Levels of the one-dimensional well sech²(x − 0.5) + 0.5 sech²(x + 0.5), from integrals of the potential

On the whole line, H = −d²/dx² − g v(x), with v = sech²(x − 0.5) + 0.5 sech²(x + 0.5). Write its levels as −κ², with κ₁ > κ₂ > …. Bound κ₁ for g = 0.15, 0.4, 1.1, 2, 4 and 10, using only integrals of v and its derivatives. Relative errors are in brackets.

Bounds are rounded outwards (lower ones down, upper ones up). Percentages come from the printed numbers.

The Faddeev–Zakharov trace identities say that Σκ = I₁ + m₀, Σκ³ = I₃ − 3m₂, Σκ⁵ = I₅ + 5m₄ and Σκ⁷ = I₇ − 7m₆. The I are the Korteweg–de Vries integrals below, and mₙ = −∫₀^∞ kⁿ ln|t(k)| dk/π, where t is the transmission amplitude. Since |t| ≤ 1, the mₙ are moments of a positive measure, and dropping them gives bounds that alternate in direction.

Here v′ = −2 tanh(x − 1/2) sech²(x − 1/2) − tanh(1/2 + x) sech²(1/2 + x) and v″ = −2 sech²(x − 1/2) + 6 sech²(x − 1/2) tanh²(x − 1/2) − sech²(1/2 + x) + 3 sech²(1/2 + x) tanh²(1/2 + x). Over the whole line, and enclosed in interval arithmetic,
∫v ≈ 3.000000
∫v² ≈ 2.573294
∫v³ ≈ 2.5903263
∫v⁴ ≈ 2.772990
∫v′² ≈ 1.4143607
∫vv′² ≈ 0.9729368
∫v″² ≈ 2.650102

I₁ = (1/4)∫gv ≈ 0.7500000g
I₃ = (3/16)∫g²v² ≈ 0.4824926g²
I₅ = (5/32)∫(g³v³ − g²v′²/2) ≈ 0.4047385g³ − 0.1104969g²
I₇ = (35/256)∫(g⁴v⁴ − 2g³vv′² + g²v″²/5) ≈ 0.3791197g⁴ − 0.2660374g³ + 0.07246373g²

For g ≤ 1.1 there is exactly one level: I₁ > 0 requires one, a wall at x = 0.15 removes at most one, and a validated node count finds none on either side of it. So κ₁ lies above I₁ and I₅^(1/5) (if I₅ > 0), and below I₃^(1/3) and I₇^(1/7). Cauchy–Schwarz does better: m₂² ≤ m₀m₄ raises the lower bound, and m₄² ≤ m₂m₆ lowers the upper one. Errors are measured from the middle of the node count's interval.
- g = 0.15: the four integrals are about 0.112500, 0.0108561, −0.00112019 and 0.000924487. So κ₁ is above 0.112 (40%), and below 0.222 (20%) and 0.369 (99%). Cauchy–Schwarz leaves 0.142 (23%) to 0.207 (12%), and node counting gives 0.1855 < κ₁ < 0.1856.
- g = 0.4: the four integrals are about 0.300000, 0.0771988, 0.00822376 and 0.00427327. So κ₁ is above 0.299 (27%) and 0.382 (6.3%), and below 0.426 (4.5%) and 0.459 (13%). Cauchy–Schwarz leaves 0.395 (3.1%) to 0.4143 (1.6%), and node counting gives 0.40776 < κ₁ < 0.40777.
- g = 1.1: the four integrals are about 0.825000, 0.583816, 0.405006 and 0.288654. So κ₁ is above 0.824 (1.4%) and 0.83462 (0.088%), and below 0.83579 (0.052%) and 0.8374 (0.24%). Cauchy–Schwarz leaves 0.83473 (0.075%) to 0.835440 (0.0097%), and node counting gives 0.8353588 < κ₁ < 0.8353589.

With any number of levels, κ₁³ ≤ I₃, κ₁⁷ ≤ I₇ and κ₁² ≥ I₅/I₃. If κ₁³ has to exceed I₃/2, then κ₁⁵ + (I₃ − κ₁³)^(5/3) ≥ I₅ is stronger.
- g = 2: the four integrals are about 1.50000, 1.92997, 2.79592 and 4.22747. So κ₁ is below 1.246 (1.4%) and 1.22869 (0.039%), and above 1.203 (2.1%) and 1.2269 (0.11%). As I₁ exceeds the best upper bound, there are at least two levels. Node counting gives 1.228211 < κ₁ < 1.228212, and numerically κ ≈ 1.228 and 0.3945, whose cubes make up 99% of I₃.
- g = 4: the four integrals are about 3.00000, 7.71988, 24.1353 and 81.1877. So κ₁ is below 1.98 (5.9%) and 1.8741 (0.27%), and above 1.76 (5.8%) and 1.86878 (0.019%). As I₁ exceeds the best upper bound, there are at least two levels. Node counting gives 1.869128 < κ₁ < 1.869129, and numerically κ ≈ 1.869, 1.058 and 0.1317, whose cubes make up 99.9% of I₃.
- g = 10: the four integrals are about 7.50000, 48.2493, 393.689 and 3532.41. So κ₁ is below 3.65 (16%) and 3.213 (1.9%), and above 2.85 (9.6%). As I₁ exceeds twice the best upper bound, there are at least three levels. Node counting gives 3.1535 < κ₁ < 3.1536, and numerically κ ≈ 3.15356, 2.36397, 1.51218 and 0.589557, whose cubes make up 99.97% of I₃.

Where the rounded working above lands on a short decimal, the bound is taken one unit further out, to allow for the digits not shown.